Anharmonic zero-point energy of PH₂⁺

In dimensionless normal coordinates q ∈ ℝ³, without rotational and Coriolis terms, model PH₂⁺ by H = Σωᵢ(pᵢ² + qᵢ²)/2 + V₃ + V₄ + 0.2Σqᵢ⁶, with pᵢ = −i∂ᵢ. In cm⁻¹, ω₁ = 2380 (P–H stretch), ω₂ = 2371 (P–H stretch) and ω₃ = 1135 (bend), and

V₃ = −496q₁²q₂ − 163q₂³ + 47q₂q₃²,
V₄ = 15(q₁⁴ + q₂⁴) + 91q₁²q₂² − 40q₁²q₃² − 30q₂²q₃² − 1.3q₃⁴.

These are the leading terms, rounded, of a fit to B3LYP/def2-TZVPP gradients, and the sextic wall is added by hand. Bound the lowest eigenvalue E. All claims are about this model, not about experiment.

Bounds, including any figure marked "at least", are rounded outwards (lower ones down, upper ones up), and the threshold for t is rounded up. Widths and percentages come from the printed numbers.

The wall is needed. Without it, the potential along q = t(0, 0, 1) is 567.5t² − 1.3t⁴, negative beyond t = 20.9, so a wave packet moved out there has arbitrarily low energy.

The harmonic ground state has energy 2943, plus ¾(30 − 1.3) + ¼(91 − 40 − 30) = 26.775 from V₄ and 1.125 from the wall. So E ≤ 2970.9. At second order, V₃'s mean slopes lower this by 469²/4742 = 46.39, and its three-quantum states by 11.55 (8.62 from q₁²q₂). The result, 2912.96, is no bound.

For polynomials Wᵢ(q), ‖(∂ᵢ + Wᵢ)ψ‖² ≥ 0 says that pᵢ² ≥ ∂ᵢWᵢ − Wᵢ². So E ≥ L if the potential plus Σωᵢ(∂ᵢWᵢ − Wᵢ²)/2 − L is a sum of squares. A semidefinite program finds W and Gram matrices of sizes 8, 5, 5 and 2, which are then made exact and checked. The slack is the distance from L to the best upper bound, 2915.94, relative to the 55.0 by which the harmonic state lies above that.

terms in Wᵢ | coefficients | L | slack | time
linear | 4 | 1797.3 | 2030% | 100 ms
linear, and qᵢ², qᵢ³ | 8 | 2609.6 | 557% | 90 ms
any quadratic (without qᵢ³) | 9 | 2608.4 | 559% | 90 ms
cubic in qᵢ and one other mode | 18 | 2904.4 | 21% | 90 ms
any cubic | 18 | 2904.4 | 21% | 100 ms

Ritz's method gives E ≤ 2926.17 with up to 2 quanta (10 states), 2916.02 with up to 4 quanta (35 states), 2915.95 with up to 6 quanta (84 states) and 2915.94 with up to 14 quanta (680 states).

The last certificate's largest terms are

W₁ ≈ 0.997q₁ − 0.137q₁q₂ − 0.009q₁q₃² + 0.005q₁q₂² + 0.004q₁³
W₂ ≈ 0.997q₂ − 0.132 − 0.067q₂² − 0.065q₁² + 0.008q₃²
W₃ ≈ 0.985q₃ + 0.022q₂q₃ − 0.016q₁²q₃ − 0.014q₂²q₃ − 0.001q₃³

To first order, −496q₁²q₂ calls for 2·(−496)/7131 = −0.14 as the coefficient of q₁q₂ in W₁; the optimum has −0.14. The dual program is a relaxation: it minimizes the energy over moments of q that obey just these inequalities. The next table gives the fall in L when one Wᵢ alone is kept linear, and uncertified moments for linear W / cubic W / the best Ritz state.

mode | loss | ⟨q⟩ | ⟨q²⟩ | ⟨q⁴⟩
1 (2380) | 260 | 0 | 0.931 / 0.518 / 0.513 | 26.00 / 0.60 / 0.79
2 (2371) | 170 | 0.051 / 0.198 / 0.193 | 0.618 / 0.555 / 0.548 | 11.16 / 0.72 / 0.93
3 (1135) | 30 | 0 | 1.413 / 0.515 / 0.514 | 59.92 / 0.80 / 0.79

Of the first row's slack, the second row (one-mode terms) removes 73%, and the fourth (those and pairs of modes) 99.0%. For this model of PH₂⁺, 2904.4 ≤ E ≤ 2915.94, a width of 0.40% of E. The harmonic value 2943 is too high by at least 27, and the second-order one is not excluded. With the wall raised from 0.2, the same methods give [2910.2, 2918.7] (width 8.5) at 0.6 and [2918.8, 2927.6] (width 8.8) at 2.

Gaps and ratios use the printed bounds unless stated. Intermediate decimals and uncertified values are each rounded from full precision, but the second-order result uses the printed terms. The final lower bound is the row 'any cubic', and needs its whole certificate, not just the terms printed.